Three lower bounds compared for a linear-plus-quadratic potential in two dimensions

(a) A particle in two dimensions has H = −∇² + V with V = r²/4 + r/4 (ħ²/2m = 1). E₀ is its lowest energy with angular momentum ℓ = 1. Bound E₀ by a solvable potential, by a factorization and by Temple's inequality.
(b) As in (a), with V = r² + r/4.

Bounds are rounded outwards (lower ones down, upper ones up), and energy variances are rounded up. Gaps, percentages and ratios of misses come from the rounded numbers as printed.

(a) Writing ψ = re^(iθ)f(r) makes f a radial function in 4 dimensions, with ∇²f = f″ + 3f′/r and weight r³.

The isotonic potential V₀ = r²/4 − 15/(64r²) has levels eₙ = (1/2)(4n + 15/4). Since
  r²(V − V₀ − 9/20) = r³/4 − 9r²/20 + 15/64 = (r − 6/5)²(r/4 + 3/20) + 147/8000 ≥ 0
min–max gives E₀ ≥ 15/8 + 9/20 = 93/40.

For real W(r), integrating ‖f′ + Wf‖² by parts gives H = A†A + U, with A = d/dr + W and U = V + div W − W², where div W = W′ + 3W/r (it is enough to treat f that vanish near r = 0). As A†A ≥ 0, E₀ ≥ inf U, and a number lies under U if the difference can be written with no negative term. With W = br + a, U = (1/4 − b²)r² + (1/4 − 2ab)r + 4b − a² + 3a/r, and inf U is largest near a = 0.117 and b = 0.500. For W = r/2 + 1/8,
  div W = 2 + 3/(8r) and W² = r²/4 + r/8 + 1/64
  U = r/8 + 127/64 + 3/(8r)
  r(U − 29/12) = r²/8 − 83r/192 + 3/8 = (1/8)(r − 83/48)² + 23/18432 ≥ 0
so E₀ ≥ 29/12 > 2.416.

Let E₁ be the next level in this sector. The isotonic potential V₀ = r²/4 − 7/(16r²) has levels eₙ = (1/2)(4n + 7/2). Since
  r²(V − V₀ − 5/9) = r³/4 − 5r²/9 + 7/16 = (r − 3/2)²(r/4 + 7/36) + r/48 ≥ 0
min–max gives E₁ ≥ 15/4 + 5/9 = 155/36 > 17/4. If E₁ ≥ ρ, then (H − E₀)(H − ρ) ≥ 0, so a state of mean energy η < ρ and variance σ² gives Temple's bounds η − σ²/(ρ − η) ≤ E₀ ≤ η.

For f = (1 + 3r)φ with φ = e^(−3r/2), (H − 3)f = (3r³/4 + r² − 31r/2 + 69/4 − 9/(2r))φ. Averaging over the normalized φ², ⟨rⁿ⁺¹⟩/⟨rⁿ⟩ = (n + 4)/3, so ⟨1/r²⟩ = 3/2, ⟨1/r⟩ = 1, ⟨r⟩ = 4/3, ⟨r²⟩ = 20/9, ⟨r³⟩ = 40/9, ⟨r⁴⟩ = 280/27, ⟨r⁵⟩ = 2240/81 and ⟨r⁶⟩ = 2240/27. Then
  ‖f‖² = ⟨9r² + 6r + 1⟩ = 20 + 8 + 1 = 29
  (f, (H − 3)f) = ⟨9r⁴/4 + 15r³/4 − 91r²/2 + 145r/4 + 15/4 − 9/(2r)⟩ = 70/3 + 50/3 − 910/9 + 145/3 + 15/4 − 9/2 = −487/36
  ‖(H − 3)f‖² = ⟨9r⁶/16 + 3r⁵/2 − 89r⁴/4 − 41r³/8 + 268r² − 2175r/4 + 6993/16 − 621/(4r) + 81/(4r²)⟩ = 140/3 + 1120/27 − 6230/27 − 205/9 + 5360/9 − 725 + 6993/16 − 621/4 + 243/8 = 7505/432
so η = 3 + (−487/36)/29 = 2645/1044 and σ² = (7505/432)/29 − (487/1044)² < 0.382. Thus E₀ ≥ 2645/1044 − 0.382/(17/4 − 2645/1044) > 2.310.

So 2.416 ≤ E₀ ≤ 2.534, a gap of 4.8% of the height above the bottom of the well. Numerically (uncertified) E₀ ≈ 2.4567. On the same scale the lower bounds 2.325, 2.416 and 2.310 miss it by 5.4%, 1.7% and 6.0%, and the upper by 3.1%. Here the factorization comes 0.1317/0.0407 ≈ 3.2 times closer than the solvable potential.

(b) The isotonic potential V₀ = r² − 39/(400r²) has levels eₙ = 4n + 39/10. Since
  r²(V − V₀ − 27/80) = r³/4 − 27r²/80 + 39/400 = (r − 9/10)²(r/4 + 9/80) + 51/8000 ≥ 0
min–max gives E₀ ≥ 39/10 + 27/80 = 339/80.

With W = br + a, U = (1 − b²)r² + (1/4 − 2ab)r + 4b − a² + 3a/r, and inf U is largest near a = 0.0609 and b = 1.00. For W = r + 1/20,
  div W = 4 + 3/(20r) and W² = r² + r/10 + 1/400
  U = 3r/20 + 1599/400 + 3/(20r)
  r(U − 1719/400) = 3r²/20 − 3r/10 + 3/20 = (3/20)(r − 1)² ≥ 0
so E₀ ≥ 1719/400 > 4.297.

The harmonic potential V₀ = r² has levels eₙ = 4n + 4. Since
  V − V₀ = r/4 ≥ 0
min–max gives E₁ ≥ 8.

For f = (1 + 2r)φ with φ = e^(−2r), (H − 5)f = (2r³ + 3r²/2 − 71r/4 + 11)φ. Averaging over the normalized φ², ⟨rⁿ⁺¹⟩/⟨rⁿ⟩ = (n + 4)/4, so ⟨r⟩ = 1, ⟨r²⟩ = 5/4, ⟨r³⟩ = 15/8, ⟨r⁴⟩ = 105/32, ⟨r⁵⟩ = 105/16 and ⟨r⁶⟩ = 945/64. Then
  ‖f‖² = ⟨4r² + 4r + 1⟩ = 5 + 4 + 1 = 10
  (f, (H − 5)f) = ⟨4r⁴ + 5r³ − 34r² + 17r/4 + 11⟩ = 105/8 + 75/8 − 85/2 + 17/4 + 11 = −19/4
  ‖(H − 5)f‖² = ⟨4r⁶ + 6r⁵ − 275r⁴/4 − 37r³/4 + 5569r²/16 − 781r/2 + 121⟩ = 945/16 + 315/8 − 28875/128 − 555/32 + 27845/64 − 781/2 + 121 = 2699/128
so η = 5 + (−19/4)/10 = 181/40 and σ² = (2699/128)/10 − (19/40)² < 1.89. Thus E₀ ≥ 181/40 − 1.89/(8 − 181/40) = 4427/1112 > 3.981.

So 4.297 ≤ E₀ ≤ 4.525, a gap of 5.3% of the height above the bottom of the well. Numerically (uncertified) E₀ ≈ 4.3289. On the same scale the lower bounds 4.237, 4.297 and 3.981 miss it by 2.1%, 0.74% and 8.0%, and the upper by 4.5%. Here the factorization comes 0.0919/0.0319 ≈ 2.9 times closer than the solvable potential.